Raising a lower bound a few operators at a time: one C–H σ bond and one Zn–C σ bond of dimethylzinc with its C3–H9 bond stretched to 2.65 Å

Dimethylzinc (C₂H₆Zn, SMILES C[Zn]C, with its heavy atoms numbered from the left), with its C3–H9 bond stretched from 1.09 to 2.65 Å. Bond lengths in Å: Zn–C3 2.04; C3–H7 1.09. We keep 4 electrons in 4 localized RHF/def2-SVP orbitals, and freeze the other 44. Filled in the mean field: 1 = σ(C3–H7), 2 = σ(Zn–C3). Empty: 3 = σ*(Zn–C3), 4 = σ*(C3–H7).

Let a_p and b_p remove an up and a down electron from orbital p, and E_pq = a_p†a_q + b_p†b_q. Then H = Σ h_pq E_pq + ½ Σ (pq|rs) (E_pq E_rs − δ_qr E_ps) is defined by these rounded integrals, with h_pq = h_qp and (pq|rs) = (qp|rs) = (rs|pq). Any others are set to zero. That can drop small repulsion integrals, apart from their mean field, which we add to h. With that and the rounding, this H is only a model of the active space. Energies are in millihartree.
h11 = −2193, h22 = −1893, h33 = −911, h44 = −1307, h12 = −149, h13 = 52, h14 = −166, h23 = 255, h24 = −39, h34 = 49
(11|11) = 701, (11|22) = 402, (11|33) = 324, (11|44) = 638, (22|22) = 571, (22|33) = 427, (22|44) = 408, (33|33) = 360, (33|44) = 329, (44|44) = 637
(12|12) = 20, (13|13) = 10, (14|14) = 152, (23|23) = 88, (24|24) = 24, (34|34) = 13
(11|12) = 13, (11|13) = −20, (11|14) = 4, (11|23) = −87, (11|24) = 29, (11|34) = 5, (22|12) = 24, (22|13) = −20, (22|14) = 89, (22|23) = −91, (22|24) = −7, (22|34) = 9, (33|12) = 15, (33|13) = −13, (33|14) = 63, (33|23) = −49, (33|24) = −5, (33|34) = 7, (44|12) = 5, (44|13) = −16, (44|14) = −11, (44|23) = −95, (44|24) = 20, (44|34) = 11
(12|13) = −10, (12|14) = 13, (12|23) = −7, (12|24) = 15, (12|34) = −10, (13|14) = −3, (13|23) = 5, (13|24) = −9, (13|34) = 8, (14|23) = −42, (14|24) = −13, (23|24) = 4, (23|34) = −6, (24|34) = −13

E₀ is the lowest energy of this finite-basis H for 4 electrons with total spin 0. ⟨H⟩ is linear in the moments γ_pq = ⟨E_pq⟩ and Γ(pq|rs) = ⟨E_pq E_rs⟩ − δ_qr γ_ps, the spin-free one- and two-electron reduced density matrices (RDMs). As H is real, we can take the state to be real, with γ_pq = γ_qp and Γ(pq|rs) = Γ(rs|pq) = Γ(qp|sr). Minimizing ⟨H⟩ over all values of the moments that meet a chosen set of necessary conditions is a semidefinite program, and gives a lower bound (the variational 2-RDM method, or bootstrap).

Our operators are the excitations E_pq, the triplet excitations M_pq = √6 b_p†a_q, the singlet pairs S_pq = b_q a_p + b_p a_q, the triplet pairs T_pq = √6 a_q a_p, the hole pairs S† and T†, and c_p = √2 a_p and c†. The square roots only clear fractions. Averaging a state over all directions of its spin leaves γ and Γ unchanged, so we always do so, for trial states too. Then γ and Γ determine the averages of our operators' products. Normal ordering gives
⟨E_pq†E_rs⟩ = δ_pr γ_qs + Γ(qp|rs)
⟨M_pq†M_rs⟩ = 3δ_pr γ_qs − Γ(qp|rs) − 2Γ(qs|rp)
⟨S_pq†S_rs⟩ = Γ(pr|qs) + Γ(ps|qr)
⟨T_pq†T_rs⟩ = Γ(pr|qs) − Γ(ps|qr)
For holes, add 2δ_pq w_rs + 2δ_rs w_pq − δ_ps w_rq − δ_rq w_ps to each Γ(pq|rs), where w = δ − γ.

The N-representability conditions that we impose are:
- Sum rules, two for the number of electrons and one for the total spin: Σ γ_pp = 4, Σ_r Γ(pq|rr) = 3γ_pq and Σ_r Γ(pr|rq) = 0.
- Box bounds: 0 ≤ γ_pp ≤ 2, 0 ≤ Γ(pp|qq) ≤ 4, and any other γ is within ±1 and Γ within ±2.
- ⟨A†A⟩ ≥ 0 for each single operator A above.
- The square O†O has ⟨O†O⟩ ≥ 0 for every real combination O of the operators in a chosen basis, so that their moment matrix ⟨A†B⟩ is positive semidefinite. It has a block for each type of operator, and the constant 1 counts as type E. Complete blocks give the P (S, T), Q (S†, T†) and G (E, M) conditions.

This H is small enough to diagonalize, so we do that first. To make a trial state, we take the main kets of the exact lowest state, and optimize and round their amplitudes. This trial state, which we don't normalize, gives an upper bound. In its kets, pq creates the singlet pair a_p†b_q† + a_q†b_p†, and pp creates a_p†b_p†.
ψ = 500|11 22⟩ − 44|22 44⟩ − 29|11 33⟩ + 11|14 23⟩ − 7|12 44⟩ − 6|11 44⟩ + 3|13 24⟩ + 3|33 44⟩ + 2|22 34⟩
Its energy is U ≈ −5353.942, and its correlation energy, counted from its first ket, is 22. The orbitals hold 1.98, 1.99, 0.01 and 0.02 electrons. By the gap we mean U minus the lower bound, and by a gain or loss a rise or fall of the lower bound. We also solve with complete blocks beforehand, and use that bound and E₀ to judge our progress and decide when to stop.

We start with the operators that act on a single orbital:
Complete blocks: c, c†
Block E: 1, E11, E22, E33, E44
Block M: M11, M22, M33, M44
Block S: S11, S22, S33, S44
Block S†: S11†, S22†, S33†, S44†
The bound is then −7828.

At each step we look for single operators or small groups that would rule out the current minimizer, and shortlist them, mainly by cheap estimates that use ψ. We try each candidate by solving again, and keep the one that raises the bound most per operator. Those that we show or work through are picked afterwards: the winner, and a sample that favours large gains and violations. Choices are made before rounding, and ties or very near ties are broken arbitrarily. Gains, losses and computed bounds follow from the rounded gaps, so a very small gain or loss shows as zero. Moments, matrix entries, weights and other diagnostics are each rounded from unrounded values, so they can disagree in the last digits, or show as zero when small. Numbers are computed in floating point unless they are called proved. Proved bounds are rounded outwards, and the windows between them come from the printed numbers, as do percentages. By the minimizer we mean the optimal moments, taken near their analytic centre if they aren't unique.

In tables, O combines the new operators, and perhaps some already in the basis, so that its square has a negative average at the minimizer.

Steps 1 to 4, showing only what we keep:
step | gap | add | O | ⟨O†O⟩ | in ψ | gain
1 | 2474 | E14 | E14 + E33 | −4.0 | 0.03 | 698
2 | 1776 | E23 | E14 − E23 | −4.0 | 0.05 | 413
3 | 1363 | E24 | E23 + E24 | −4.0 | 0.01 | 339
4 | 1024 | E12 | E12 − 0.7 E11 + 0.7 E22 | −5.6 | 0.04 | 248

Step 5. The gap is 776. We try 37 candidates.
The off-diagonal moments that lower the minimizer's energy most, relative to ψ, are Γ(14|23) = 2 (0.08 in ψ; coefficient −84 in ⟨H⟩, counting every term with this moment), Γ(11|13) = 2 (0.00 in ψ; coefficient −40 in ⟨H⟩), Γ(13|22) = 2 (0.00 in ψ; coefficient −40 in ⟨H⟩) and Γ(12|24) = −2 (0.00 in ψ; coefficient 30 in ⟨H⟩).
As a check, we then solve for each operator not yet in block E, with these gains: E13 → 96; E21 → 108; E31 → 139; E32 → 196; E34 → 127; E41 → 254; E42 → 88; E43 → 128.
And for each not yet in block M: M12 → 2; M13 → 70; M14 → 29; M21 → 1; M23 → 13; M24 → 0; M31 → 68; M32 → 12; M34 → 36; M41 → 28; M42 → 0; M43 → 36.
And for each not yet in block S: S12 → 71; S13 → 28; S14 → 33; S23 → 91; S24 → 72; S34 → 47.
And for each not yet in block S†: S12† → 68; S13† → 27; S14† → 32; S23† → 90; S24† → 74; S34† → 32.
The best of these is also the best of our candidates. We keep E41, which moves an electron from σ(C3–H7) to σ*(C3–H7).

The dual solution is a certificate: it writes ⟨H⟩ as the bound plus nonnegative terms, such as weighted squares. A term's slack is its value in ψ, so the slacks add up to the gap and show where the bound, or ψ, falls short. In a tight certificate, an operator's square can therefore have a large weight only if the operator nearly annihilates ψ. A certificate's split into squares isn't unique, so squares that we quote in different places can come from different splits.

Step 6. The gap is 522. We try 36 candidates, and show 8.
Slack in each block or other part of the certificate, leaving out any that rounds to zero: box bounds 496, single operators 1, E 15, S 2, S† 4, c 2, c† 2.
Terms with most slack, taking at most one from each block: 26(2 − Γ(24|34)) has 52; 20(2 − Γ(12|13)) has 40; 20(2 − Γ(12|43)) has 40.
(a) The minimizer has Γ(12|34) = 2 (0.01 in ψ; coefficient −20 in ⟨H⟩) and Γ(12|13) = 2 (0.00 in ψ; coefficient −20 in ⟨H⟩). For A = E12, B = E43, C = E31 and D = E42,
⟨A†A⟩ = γ22 + Γ(12|21) = 0.01
⟨A†B⟩ = Γ(12|34) = 2, ⟨B†B⟩ = γ33 + Γ(34|43) = 0.02
⟨A†C⟩ = Γ(12|13) = 2, ⟨B†C⟩ = Γ(13|43) = −2, ⟨C†C⟩ = γ11 + Γ(13|31) = 1.95
⟨A†D⟩ = Γ(12|24) = −2.00, ⟨B†D⟩ = γ23 + Γ(24|43) = 1.99, ⟨C†D⟩ = Γ(13|42) = 2, ⟨D†D⟩ = γ22 + Γ(24|42) = 1.95
So O = A − B − 0.8C + 0.8D has ⟨O†O⟩ = −17, against 2.5 in ψ.
Adding E31, E42 and E43 would constrain Γ(24|34), Γ(12|13), Γ(12|34), Γ(13|24) and 14 more, whose box-bound terms have slack 52 + 40 + 40 + 36 + 214 = 382. They gain 390, and separately they gain 145, 45 and 144.
(b) The minimizer has Γ(13|24) = 2 (−0.02 in ψ; coefficient −18 in ⟨H⟩), Γ(12|13) = 2 (0.00 in ψ; coefficient −20 in ⟨H⟩), γ11 = 1.97, γ22 = 1.96, γ44 = 0.03, Γ(12|21) = −1.95, Γ(12|42) = −0.01, Γ(13|31) = −0.02 and Γ(24|42) = −0.01. For O = E12 + E24 − E31,
⟨O†O⟩ = [γ22 + Γ(12|21)] + [γ44 + Γ(24|42)] + [γ11 + Γ(13|31)] + 2Γ(12|42) − 2Γ(12|13) − 2Γ(13|24) = 0.01 + 0.02 + 1.95 − 0.02 − 4.00 − 4.00 = −6.04, against 2.0 in ψ.
Adding E31 would constrain Γ(12|13), Γ(13|24), Γ(13|33), Γ(13|23) and 5 more, whose box-bound terms have slack 40 + 36 + 22 + 20 + 38 = 156. It gains 145.
Gains from other candidates: M13 → 70; M31 → 68; M43 → 36; S14 → 33; S23† → 91; S24† → 25.
We keep E31, which moves an electron from σ(C3–H7) to σ*(Zn–C3). The new certificate has E31 in the square of E12 + 0.9 E24 − 0.3 E31 − 3.05 + …, with weight 33, and its cross terms with E31 supply all of the coefficient −20 of Γ(12|13) in ⟨H⟩.

Step 7. The gap is 377. We try 35 candidates, and show 11.
(a) The minimizer has Γ(34|44) = −2 (0.00 in ψ; coefficient 22 in ⟨H⟩) and Γ(12|34) = 2 (0.01 in ψ; coefficient −20 in ⟨H⟩). For A = E43, B = E12 and C = E44,
⟨A†A⟩ = γ33 + Γ(34|43) = 0.02
⟨A†B⟩ = Γ(12|34) = 2, ⟨B†B⟩ = γ22 + Γ(12|21) = 0.01
⟨A†C⟩ = γ34 + Γ(34|44) = −2.04, ⟨B†C⟩ = Γ(12|44) = −0.01, ⟨C†C⟩ = γ44 + Γ(44|44) = 0.07
So O = A − 0.7B + 0.7C has ⟨O†O⟩ = −5.6, against 0.02 in ψ.
Adding E43 would constrain Γ(24|34), Γ(12|34), Γ(13|43), Γ(34|44) and 2 more, whose box-bound terms have slack 52 + 40 + 32 + 16 + 21 = 161. It gains 175.
(b) The minimizer has Γ(13|42) = 2 (0.00 in ψ; coefficient −18 in ⟨H⟩), Γ(12|43) = 2 (0.00 in ψ; coefficient −20 in ⟨H⟩), Γ(11|44) = 0, Γ(14|41) = 0, Γ(22|33) = 0 and Γ(23|32) = 0. For O = S14 − S23,
⟨O†O⟩ = [Γ(11|44) + Γ(14|41)] + [Γ(22|33) + Γ(23|32)] − 2[Γ(12|43) + Γ(13|42)] = 0.00 + 0.00 − 8.00 = −8.00, against less than 0.01 in ψ.
Adding S14 and S23 would constrain Γ(24|34), Γ(12|43), Γ(13|42) and Γ(13|43), whose box-bound terms have slack 52 + 40 + 36 + 32 = 160. They gain 157, and separately they gain 32 and 53.
(c) The minimizer has Γ(34|44) = −2 (0.00 in ψ; coefficient 22 in ⟨H⟩), γ33 = 0.05, γ34 = −0.04, γ44 = 0.03, Γ(33|44) = 0.04, Γ(34|43) = −0.02 and Γ(44|44) = 0.03. For O = M43 − M44,
⟨O†O⟩ = [3γ33 − 2Γ(33|44) − Γ(34|43)] + [3γ44 − 3Γ(44|44)] − 2[3γ34 − 3Γ(34|44)] = 0.09 + 0.00 − 11.76 = −11.67, against less than 0.1 in ψ.
Adding M43 would constrain Γ(34|44) and Γ(11|34), whose box-bound terms have slack 16 + 16 = 32. It gains 31.
Gains from other candidates: E34 → 159; M13 → 37; M23 → 12; M24, M34 and M43 → 100; M34 → 32; S24 → 25; S14† and S23† → 157; S34† → 25.
We keep E43, which moves an electron from σ*(Zn–C3) to σ*(C3–H7). Since E43 takes an electron from the nearly empty σ*(Zn–C3), it nearly annihilates ψ, and its square averages to only 0.0083 there. The new certificate has E43 in the square of E43 − 0.22 E24 − 0.17 E12 + 0.18 + …, with weight 58, and its cross terms with E43 supply all of the coefficient −26 of Γ(24|34) in ⟨H⟩.

Step 8. The gap is 201.9. We try 35 candidates, and show 8.
Slack by part: box bounds 156, E 31, S 2, S† 6, c 2, c† 5.
(a) The minimizer has Γ(24|43) = 2 (0.00 in ψ; coefficient −26 in ⟨H⟩), γ44 = 0.03, Γ(24|42) = −0.03 and Γ(34|43) = 0.00. For O = E24 − E34,
⟨O†O⟩ = [γ44 + Γ(24|42)] + [γ44 + Γ(34|43)] − 2Γ(24|43) = 0.00 + 0.03 − 4.00 = −3.97, against 0.02 in ψ.
Adding E34 would constrain Γ(12|43), Γ(13|34), Γ(23|43) and Γ(24|43), whose box-bound terms have slack 40 + 28 + 24 + 12 = 104. It gains 114.2.
(b) The minimizer has Γ(12|24) = −1.98 (0.00 in ψ; coefficient 30 in ⟨H⟩), γ22 = 1.94, Γ(11|44) = 0, Γ(14|22) = −0.04, Γ(14|41) = 0 and Γ(22|22) = 1.94. For O = M14 − M22,
⟨O†O⟩ = [3γ44 − 2Γ(11|44) − Γ(14|41)] + [3γ22 − 3Γ(22|22)] + 2[2Γ(12|24) + Γ(14|22)] = 0.09 + 0.00 − 8.00 = −7.91, against 0.05 in ψ.
Adding M14 would constrain Γ(13|34), whose box-bound term has slack 28. It gains 28.2.
Gains from other candidates: E13 → 95.9; E42 → 69.8; M23 → 12.2; M23, M34 and M42 → 54.9; S24 → 25.1; S13† → 15.7.
We keep E34, which moves an electron from σ*(C3–H7) to σ*(Zn–C3). Since E34 takes an electron from the nearly empty σ*(C3–H7), it nearly annihilates ψ, and its square averages to only 0.018 there. The new certificate has E34 in the square of E11 + 0.93 E44 − 0.83 E34 + 0.16 E12 − 1.19 + …, with weight 74, and its cross terms with E34 supply all of the coefficient −20 of Γ(12|43) in ⟨H⟩.

Step 9. The gap is 87.7. We try 32 candidates.
Terms with most slack: 18(2 − Γ(13|42)) has 36; 8.0(2 + Γ(23|24)) has 16; the square of E23 − 0.69 E14 − 0.44 E12 + 1.18 + … with weight 135 has 14.
Off the diagonal, the energy is lowered most by Γ(13|42) = 2 (0.00 in ψ; coefficient −18 in ⟨H⟩), Γ(14|23) = 0.30 (0.08 in ψ; coefficient −84 in ⟨H⟩) and Γ(13|22) = 0.43 (0.00 in ψ; coefficient −40 in ⟨H⟩).
As a check, we then solve for each operator not yet in block E, with these gains: E13 → 50.9; E21 → 8.1; E32 → 31.8; E42 → 29.4.
And for each not yet in block M: M12 → 6.1; M13 → 7.7; M14 → 0.2; M21 → 5.1; M23 → 0.2; M24 → 0.4; M31 → 4.9; M32 → 0.0; M34 → 1.7; M41 → 0.2; M42 → 0.0; M43 → 0.3.
And for each not yet in block S: S12 → 1.2; S13 → 7.7; S14 → 0.2; S23 → 2.0; S24 → 0.9; S34 → 16.2.
And for each not yet in block S†: S12† → 4.7; S13† → 6.4; S14† → 0.2; S23† → 2.2; S24† → 1.1; S34† → 15.9.
The best of these is also the best of our candidates. We keep E13, which moves an electron from σ*(Zn–C3) to σ(C3–H7). The new certificate has E13 in the square of E23 + 0.54 E13 − 0.26 E24 + 0.9 + …, with weight 63, and its cross terms with E13 supply all of the coefficient −18 of Γ(13|42) in ⟨H⟩.

Step 10. The gap is 36.8. We try 32 candidates.
Off the diagonal, the energy is lowered most by Γ(23|24) = −2 (0.00 in ψ; coefficient 8 in ⟨H⟩), Γ(14|23) = 0.23 (0.08 in ψ; coefficient −84 in ⟨H⟩) and Γ(23|23) = −0.24 (−0.12 in ψ; coefficient 88 in ⟨H⟩).
As a check, we then solve for each operator not yet in block E, with these gains: E21 → 4.0; E32 → 26.7; E42 → 17.5.
And for each not yet in block M: M12 → 1.3; M13 → 0.0; M14 → 0.0; M21 → 0.2; M23 → 0.0; M24 → 0.2; M31 → 0.0; M32 → 0.0; M34 → 1.4; M41 → 0.0; M42 → 0.0; M43 → 0.9.
And for each not yet in block S: S12 → 1.4; S13 → 0.0; S14 → 0.1; S23 → 1.1; S24 → 0.6; S34 → 17.2.
And for each not yet in block S†: S12† → 0.1; S13† → 1.1; S14† → 0.0; S23† → 1.0; S24† → 0.9; S34† → 16.0.
The best of these is also the best of our candidates. We keep E32, which moves an electron from σ(Zn–C3) to σ*(Zn–C3). To see why E23 and E32 go together, note that E23|11 33⟩ = E32|11 22⟩. These kets have amplitudes −29 and 500 in ψ, so they cancel in E23 + 0.058 E32. Its square averages to 0.0029 in ψ, against 0.010 for E23 alone. The new certificate has E32 in the square of E23 − 0.81 E14 + 0.16 E24 + 0.11 E32 + …, with weight 226, and its cross terms with E32 supply all of the coefficient 8 of Γ(23|24) in ⟨H⟩.

If a square averages to −v at the minimizer, forcing it up to zero should raise the bound by about kv²/2, where k is its stiffness. A new operator often gains more than that, since it allows other squares too. One extra solve gives the stiffness of every square: 1/k = gᵀ(∇²Φ)⁻¹g, where g is the gradient of that average with respect to the independent moments, and Φ = −μ Σ log det is the interior-point solver's barrier, summed over the blocks and scalar inequalities, at the central path's point with μ = gap/200. These estimates can be a poor guide, so we leave them out at steps where box bounds account for much of the gap, and out of a step's table, or its set of worked examples, if that has an estimate far above the gap.

Step 11. The gap is 10.13. We try 28 candidates, and show 8.
Terms with most slack: the square of E12 + 0.4 E14 + 0.28 E22 − 1.1 + … with weight 153 has 4.8.
(a) The minimizer has Γ(12|13) = 0.12 (0.00 in ψ; coefficient −20 in ⟨H⟩), γ11 = 1.97, γ33 = 0.01, Γ(11|22) = 3.94, Γ(11|33) = 0.01, Γ(12|21) = −1.97 and Γ(13|31) = 0.00. For O = M13 + M21,
⟨O†O⟩ = [3γ33 − 2Γ(11|33) − Γ(13|31)] + [3γ11 − 2Γ(11|22) − Γ(12|21)] − 6Γ(12|13) = 0.01 + 0.00 − 0.72 = −0.71, against 0.025 in ψ.
Adding M13 and M21 would give the enlarged matrix the lowest eigenvalue −0.35, whose eigenvector's square has stiffness 23, which suggests a gain of 1.4. They gain 1.62, and separately they gain 0.00 and 0.43.
(b) The minimizer has γ22 = 1.99, Γ(11|11) = 1.97, Γ(22|33) = 0.00 and Γ(23|32) = 0.00. For O = S23† − 0.9 S11†,
⟨O†O⟩ = [2 − γ22 − γ33 + Γ(22|33) + Γ(23|32)] + 0.81[4 − 4γ11 + 2Γ(11|11)] − 3.6Γ(12|13) = 0.00 + 0.05 − 0.43 = −0.38, against 0.029 in ψ.
Adding S23† would give eigenvalue −0.24 and stiffness 54, so we expect 1.6. It gains 1.33.
(c) For O = E13 − E21,
⟨O†O⟩ = [γ33 + Γ(13|31)] + [γ11 + Γ(12|21)] − 2Γ(12|13) = 0.01 + 0.00 − 0.24 = −0.23, against 0.010 in ψ.
Adding E21 would give eigenvalue −0.15 and stiffness 320, so we expect 3.6. It gains 4.64.
Gains from other candidates: M13, M14 and M21 → 3.05; M43 → 0.06; S12 → 1.08; S23 → 1.37; S24† → 0.82.
We keep E21, which moves an electron from σ(C3–H7) to σ(Zn–C3).

Step 12. The gap is 5.49. We try 30 candidates, and show 7.
Slack by part: E 5.0, M 0.2, S 0.2, S† 0.1.
Terms with most slack: the square of E24 + 0.29 E12 − 0.11 E11 + 0.19 + … with weight 159 has 2.3.
(a) The minimizer has Γ(14|24) = 0.11 (0.03 in ψ; coefficient −26 in ⟨H⟩) and Γ(13|24) = 0.10 (−0.02 in ψ; coefficient −18 in ⟨H⟩). For A = E14, B = E13, C = E41 and D = E42,
⟨A†A⟩ = γ44 + Γ(14|41) = 0.0213
⟨A†B⟩ = γ34 + Γ(13|41) = −0.0040, ⟨B†B⟩ = γ33 + Γ(13|31) = 0.009
⟨A†C⟩ = Γ(14|14) = −0.183, ⟨B†C⟩ = Γ(13|14) = 0.016, ⟨C†C⟩ = γ11 + Γ(14|41) = 1.98
⟨A†D⟩ = Γ(14|24) = 0.114, ⟨B†D⟩ = Γ(13|24) = 0.102, ⟨C†D⟩ = γ12 + Γ(14|42) = −0.01, ⟨D†D⟩ = γ22 + Γ(24|42) = 1.98
So O = A + 0.7B + 0.1C − 0.1D has ⟨O†O⟩ = −0.012, against 0.020 in ψ.
Adding E42 would give eigenvalue −0.011 and stiffness 21000, so we expect 1.3. It gains 1.52.
(b) The minimizer has Γ(13|24) = 0.10 (−0.02 in ψ; coefficient −18 in ⟨H⟩) and Γ(12|34) = −0.003 (0.008 in ψ; coefficient −20 in ⟨H⟩). For A = M14, B = M23 and C = M41,
⟨A†A⟩ = 3γ44 − 2Γ(11|44) − Γ(14|41) = 0.049
⟨A†B⟩ = −2Γ(12|34) − Γ(14|32) = 0.022, ⟨B†B⟩ = 3γ33 − 2Γ(22|33) − Γ(23|32) = 0.03
⟨A†C⟩ = −3Γ(14|14) = 0.55, ⟨B†C⟩ = −2Γ(13|24) − Γ(14|23) = −0.30, ⟨C†C⟩ = 3γ11 − 2Γ(11|44) − Γ(14|41) = 5.93
So O = A − 0.8B − 0.1C has ⟨O†O⟩ = −0.066, against 0.018 in ψ.
Adding M14, M23 and M41 would give eigenvalue −0.045 and stiffness 1000, so we expect 1.0. They gain 1.49, and separately they gain 0.00, 0.04 and 0.00.
Gains from other candidates: M43 → 0.03; S12 → 1.01; S12 and S34 → 2.14; S14 → 0.08; S12† and S34† → 1.43.
We keep E42, which moves an electron from σ(Zn–C3) to σ*(C3–H7).

Step 13. The gap is 3.97. We try 29 candidates, and show 10.
Terms with most slack: the square of E21 − 0.88 E12 − 0.83 E43 − 1.44 + … with weight 29 has 1.4.
(a) The minimizer has Γ(13|24) = 0.11 (−0.02 in ψ; coefficient −18 in ⟨H⟩). For A = S12† and B = S34†,
⟨A†A⟩ = 2 − γ11 − γ22 + Γ(11|22) + Γ(12|21) = 0.008
⟨A†B⟩ = Γ(13|24) + Γ(14|23) = 0.201, ⟨B†B⟩ = 2 − γ33 − γ44 + Γ(33|44) + Γ(34|43) = 1.98
So O = A − 0.1B has ⟨O†O⟩ = −0.012, against 0.011 in ψ.
Adding S12† and S34† would give eigenvalue −0.021 and stiffness 1500, so we expect 0.33. They gain 0.65, and separately they gain 0.09 and 0.02.
(b) The minimizer has Γ(13|24) = 0.110 (−0.02 in ψ; coefficient −18 in ⟨H⟩), Γ(11|22) = 3.95, Γ(12|21) = −1.97, Γ(14|23) = 0.091, Γ(33|44) = 0.015 and Γ(34|43) = −0.007. For O = S34 − 0.1 S12,
⟨O†O⟩ = [Γ(33|44) + Γ(34|43)] + 0.01[Γ(11|22) + Γ(12|21)] − 0.2[Γ(13|24) + Γ(14|23)] = 0.0080 + 0.0198 − 0.0402 = −0.0124, against 0.010 in ψ.
Adding S12 and S34 would give eigenvalue −0.026 and stiffness 2100, so we expect 0.71. They gain 0.95, and separately they gain 0.20 and 0.20.
(c) The minimizer has Γ(13|24) = 0.11 (−0.02 in ψ; coefficient −18 in ⟨H⟩) and Γ(12|34) = −0.006 (0.008 in ψ; coefficient −20 in ⟨H⟩). For A = M14, B = M23, C = M32 and D = M41,
⟨A†A⟩ = 3γ44 − 2Γ(11|44) − Γ(14|41) = 0.05
⟨A†B⟩ = −2Γ(12|34) − Γ(14|32) = 0.027, ⟨B†B⟩ = 3γ33 − 2Γ(22|33) − Γ(23|32) = 0.03
⟨A†C⟩ = −2Γ(13|24) − Γ(14|23) = −0.31, ⟨B†C⟩ = −3Γ(23|23) = 0.41, ⟨C†C⟩ = 3γ22 − 2Γ(22|33) − Γ(23|32) = 5.95
⟨A†D⟩ = −3Γ(14|14) = 0.54, ⟨B†D⟩ = −2Γ(13|24) − Γ(14|23) = −0.31, ⟨C†D⟩ = −2Γ(12|34) − Γ(14|32) = 0.03, ⟨D†D⟩ = 3γ11 − 2Γ(11|44) − Γ(14|41) = 5.93
So O = A − B + 0.1C − 0.1D has ⟨O†O⟩ = −0.17, against 0.009 in ψ.
Adding M14, M23, M32 and M41 would give eigenvalue −0.10 and stiffness 620, so we expect 3.1. They gain 2.18.
Gains from other candidates: M14, M23 and M41 → 1.41; M24 → 0.07; M43 → 0.04; S12 → 0.20; S24 → 0.05; S24† → 0.03; T13†, T14†, T23† and T24† → 0.38.
We keep M14, M23, M32 and M41. Note that M23|11 33⟩ = −M32|11 22⟩. These kets have amplitudes −29 and 500 in ψ, so they cancel in M23 − 0.058 M32. Its square averages to 0.00022 in ψ, against 0.020 for M23 alone. The new certificate has M32 in the square of M23 − 0.94 M14 − 0.4 M33 − 0.07 M32 + …, with weight 28, and its cross terms with M32 supply −7.9 of the coefficient −18 of Γ(13|24) in ⟨H⟩.

Step 14. The gap is 1.791. We try 25 candidates, and show 12.
Slack by part: single operators 0.03, E 1.18, M 0.22, S 0.23, S† 0.13.
Terms with most slack: the square of E21 + 0.99 E11 − 0.83 E43 − 2.26 + … with weight 40 has 0.44; the square of S44 + 0.16 S33 + 0.09 S11 + 0.03 S22 with weight 74 has 0.18.
(a) The minimizer has Γ(12|22) = −0.008 (0.002 in ψ; coefficient 48 in ⟨H⟩). For A = M22 and B = M21,
⟨A†A⟩ = 3γ22 − 3Γ(22|22) = 0.003
⟨A†B⟩ = 3γ12 − 3Γ(12|22) = 0.034, ⟨B†B⟩ = 3γ11 − 2Γ(11|22) − Γ(12|21) = 0.027
So O = A − 0.7B has ⟨O†O⟩ = −0.031, against 0.015 in ψ.
Adding M21 would give eigenvalue −0.035 and stiffness 510, so we expect 0.31. It gains 0.109.
(b) The minimizer has Γ(12|43) = 0.007 (0.000 in ψ; coefficient −20 in ⟨H⟩) and Γ(22|34) = −0.010 (−0.001 in ψ; coefficient 18 in ⟨H⟩). For A = T23, B = T14 and C = T24,
⟨A†A⟩ = Γ(22|33) − Γ(23|32) = 0
⟨A†B⟩ = Γ(12|43) − Γ(13|42) = 0.006, ⟨B†B⟩ = Γ(11|44) − Γ(14|41) = 0.002
⟨A†C⟩ = Γ(22|34) − Γ(23|42) = −0.012, ⟨B†C⟩ = Γ(12|44) − Γ(14|42) = 0.000, ⟨C†C⟩ = Γ(22|44) − Γ(24|42) = 0.05
So O = A − 0.7B + 0.2C has ⟨O†O⟩ = −0.010, against 0.0003 in ψ.
Adding T14, T23 and T24 would give eigenvalue −0.0072 and stiffness 31000, so we expect 0.80. They gain 0.605.
(c) The minimizer has Γ(12|43) = 0.007 (0.000 in ψ; coefficient −20 in ⟨H⟩). For A = T23 and B = T14,
⟨A†A⟩ = Γ(22|33) − Γ(23|32) = 0
⟨A†B⟩ = Γ(12|43) − Γ(13|42) = 0.0065, ⟨B†B⟩ = Γ(11|44) − Γ(14|41) = 0.002
So O = A − 0.9B has ⟨O†O⟩ = −0.010, against 0.0019 in ψ.
Adding T14 and T23 would give eigenvalue −0.0056 and stiffness 24000, so we expect 0.38. They gain 0.428.
Gains from other candidates: M13 → 0.200; M42 → 0.092; S12 → 0.212; S13 → 0.026; S14 → 0.018; S34 → 0.100; S12† → 0.141; T13†, T14† and T23† → 0.605; T14† and T23† → 0.428.
We keep T14 and T23.

Step 15. The gap is 1.363. We try 30 candidates.
As a check, we then solve for each operator not yet in block M, with these gains: M12 → 0.027; M13 → 0.156; M21 → 0.087; M24 → 0.105; M31 → 0.066; M34 → 0.126; M42 → 0.163; M43 → 0.112.
And for each not yet in block S: S12 → 0.169; S13 → 0.016; S14 → 0.003; S23 → 0.009; S24 → 0.026; S34 → 0.074.
And for each not yet in block S†: S12† → 0.094; S13† → 0.014; S14† → 0.046; S23† → 0.001; S24† → 0.035; S34† → 0.010.
And for each not yet in block T: T12 → 0.014; T13 → 0.031; T24 → 0.177; T34 → 0.030.
The best of these is also the best of our candidates. We keep T24, which takes a triplet pair from σ(Zn–C3) and σ*(C3–H7).

Step 16. The gap is 1.186. We try 28 candidates, and show 6.
Terms with most slack: the square of E11 + 0.96 E44 − 0.51 E12 − 1.9 + … with weight 177 has 0.33; the square of S44 + 0.14 S33 + 0.09 S11 + 0.03 S22 with weight 76 has 0.14; the square of M22 + 0.94 M33 − 0.38 M14 + 0.2 M11 + … with weight 77 has 0.14.
add | lowest eigenvector of the enlarged matrix | eigenvalue −v | eigenvector's square in ψ | k | kv²/2 | gain
M13 | 0.7 M13 + 0.5 M23 − 0.4 M33 + 0.3 M11 + … | −0.022 | 0.0027 | 350 | 0.085 | 0.126
M21 | 0.6 M21 − 0.5 M22 + 0.4 M11 + 0.4 M23 + … | −0.015 | 0.013 | 350 | 0.039 | 0.046
M42 | 0.9 M14 − 0.2 M23 + 0.2 M22 + 0.021 M42 + … | −0.0026 | 0.00085 | 31000 | 0.10 | 0.148
S12 | 0.9 S44 − 0.5 S33 + 0.08 S11 − 0.05 S12 + … | −0.0042 | 0.0010 | 14000 | 0.12 | 0.183
S12† | 0.7 S12† − 0.5 S11† + 0.5 S22† − 0.05 S44† + … | −0.016 | 0.0008 | 530 | 0.068 | 0.093
T34 | 0.7 T14 − 0.5 T23 + 0.5 T34 − 0.1 T24 | −0.0031 | 0.00069 | 4200 | 0.020 | 0.022
We keep S12, which takes a singlet pair from σ(C3–H7) and σ(Zn–C3).

Step 17. The gap is 1.003. We try 27 candidates, and show 10.
add | eigenvector | −v | in ψ | k | kv²/2 | gain
M13 | 0.7 M13 + 0.5 M23 − 0.4 M33 + 0.3 M11 + … | −0.021 | 0.0026 | 320 | 0.071 | 0.110
M21 | 0.6 M21 − 0.5 M22 + 0.4 M23 + 0.4 M11 + … | −0.014 | 0.013 | 270 | 0.026 | 0.037
M31 | 0.8 M23 − 0.4 M14 + 0.2 M22 − 0.011 M31 + … | −0.00070 | 0.0014 | 110000 | 0.027 | 0.036
M34 | 0.8 M14 − 0.3 M33 + 0.3 M44 − 0.2 M34 + … | −0.0022 | 0.0043 | 2400 | 0.006 | 0.016
M42 | 0.7 M14 − 0.6 M23 − 0.3 M44 + 0.014 M42 + … | −0.0011 | 0.00091 | 59000 | 0.036 | 0.045
S13 | 0.8 S33 + 0.6 S13 + 0.05 S22 − 0.04 S44 + … | −0.0065 | 0.0028 | 750 | 0.016 | 0.016
S14 | 0.9 S33 + 0.4 S14 + 0.06 S22 + … | −0.00071 | 0.0011 | 2500 | 0.001 | 0.002
S24 | 0.9 S44 + 0.4 S24 − 0.1 S33 + 0.08 S11 + … | −0.0028 | 0.0024 | 2100 | 0.008 | 0.012
S12† | 0.7 S22† + 0.7 S12† − 0.3 S11† + 0.05 S33† + … | −0.013 | 0.0009 | 450 | 0.038 | 0.050
T34 | 0.7 T14 − 0.6 T23 + 0.4 T34 − 0.09 T24 | −0.0028 | 0.00061 | 3400 | 0.013 | 0.014
We keep M13, which moves an electron from σ*(Zn–C3) to σ(C3–H7) and flips its spin. The new certificate has M13 in the square of M23 − 0.55 M14 − 0.19 M33 + 0.1 M13 + 0.06 M41 + …, with weight 51, and its cross terms with M13 supply −1.8 of the coefficient −6 of Γ(13|14) in ⟨H⟩.

With 21 operators added, the bound is −5354.835 and the gap is 0.893. We stop here, because little is left to gain in this way.

To judge what completing one block would gain, we can add up kv²/2 over the negative eigenvectors that it would have at the last minimizer:
block | lowest eigenvalue | Σ kv²/2 | gain
M | −0.0052 | 0.009 | 0.104
S | −0.0061 | 0.052 | 0.078
S† | −0.0069 | 0.10 | 0.103
T | −0.0013 | 0.011 | 0.025
T† | −0.0013 | 0.011 | 0.025
Completing every block, which gives all of P, Q and G, would leave a gap of 0.644. Adding the T1 and T2 conditions as well, ⟨O†O + OO†⟩ ≥ 0 for every cubic O, would leave 0.109.

To see which of the first 16 choices still matter, we take each out of the final basis in turn:
operators | gain when added | loss if removed now
E14 | 698 | 15.68
E23 | 413 | 12.68
E24 | 339 | 13.56
E12 | 248 | 4.37
E41 | 254 | 12.14
E31 | 145 | 0.152
E43 | 175 | 4.26
E34 | 114.2 | 2.039
E13 | 50.9 | 3.47
E32 | 26.7 | 8.61
E21 | 4.64 | 4.44
E42 | 1.52 | 0.464
M14, M23, M32, M41 | 2.18 | 2.75
T14, T23 | 0.428 | 0.507
T24 | 0.177 | 0.147
S12 | 0.183 | 0.167

Call an orbital full if it holds over 1.5 electrons in ψ, empty if under 0.5, and otherwise half-full. This is what the bound loses when a whole class of operators is taken out of the basis, leaving aside the constant and any linear operators:
block | takes electrons from | puts them into | operators | loss
E | full | full | 4 | 399
E | empty | full | 4 | 226.4
E | full | empty | 4 | 166.4
E | empty | empty | 4 | 252.6
M | full | full | 2 | 0.156
M | empty | full | 3 | 2.75
M | full | empty | 2 | 2.72
M | empty | empty | 2 | 0.213
S | full, full | – | 3 | 0.584
S | empty, empty | – | 2 | 0.584
S† | – | full, full | 2 | 0.808
S† | – | empty, empty | 2 | 0.808
T | empty, full | – | 3 | 0.507

The sum-of-squares certificate for the conditions that we chose, rounded to rational numbers and verified in exact arithmetic, proves E₀ ≥ −5354.836. These are some of its main squares:
weight | operator | slack
446 | E14 − 0.15 E23 + 0.1 E41 + 0.1 + … | 0.09
346 | E23 + 0.1 E11 + 0.09 E44 − 0.16 + … | 0.10
207 | E11 + 0.96 E44 − 0.4 E12 − 1.98 + … | 0.22
101 | S44 + 0.11 S33 + 0.09 S11 + 0.03 S22 + … | 0.04
49 | S11† + 0.4 S22† + 0.1 S44† + 0.03 S33† | 0.02
45 | M23 − 0.61 M14 + 0.22 M22 + 0.11 M13 + … | 0.03
Note that E14|22 44⟩ = E41|11 22⟩. These kets have amplitudes −44 and 500 in ψ, so they cancel in E14 + 0.088 E41. Its square averages to 0.0033 in ψ, against 0.019 for E14 alone.

With the trial state, we have proved −5354.836 ≤ E₀ ≤ −5353.941, a window of 0.895, or 4.1% of ψ's correlation energy. Our earlier diagonalization gave E₀ ≈ −5354.051, so the lower bound is off by 0.785 and the upper by 0.110.